A wire with three sharp bends

A hard-walled strip of width 1 has mitred corners. Its centre line comes from infinity, turns 120° left at A, runs 1.5, turns 45° right at B, runs 1.5, turns 30° left at C, and goes on for ever. Bound the eigenvalues λₙ of −∇² below the continuum's edge π².

Bounds are rounded outwards (lower ones down, upper ones up). Gaps and binding energies come from the printed numbers.

A 60° sector of radius 2 fits into the outer corner at A, out to the inner corner. The first zero of J₃ is below 6.381, so λ₁ ≤ (6.381/2)² ≤ 10.18, too high to show binding.

Let the two leads start 1/4 beyond the first and last inner corners. Cut each lead off. A hard wall at the cut raises the levels. A Robin wall with the coefficient κ = √(t − ε), where t is that lead's threshold, can only lower any level that lies below the energy ε. With ε at the edge, finite elements (Lehmann–Goerisch from below, Ritz from above) bracket the count:

lead kept, in widths | Robin levels ≥ | hard levels ≤ | count | time
0 | 7.473, 10.00 | 8.503, 11.19 | 1 | 0.4 s
1/2 | 7.776, 9.971 | 8.017, 10.69 | 1 | 0.5 s
3/2 | 7.875, 9.932 | 7.898, 10.29 | 1 | 0.2 s

Putting ε at the level gives the lower bound below, and trial tails that decay at the rate κ give the upper one. Binding is the edge minus the upper bound.

n | κ | lower | upper | binding/edge | gap/binding
1 | 1.406 | 7.8847 | 7.8886 | 20.1% | 0.20%

So exactly one level lies below the edge. By the same method, a lone bend has its lowest level in [9.8597, 9.8599] at 30°, [9.8208, 9.8210] at 45° and [7.9131, 7.9186] at 120°. So by the upper bounds λ₁ binds 1.02 times as strongly as the sharpest bend alone. The table gives the trial probabilities (uncertified).

n | AB | BC | both ends
1 | 48.3% | 2.9% | 48.8%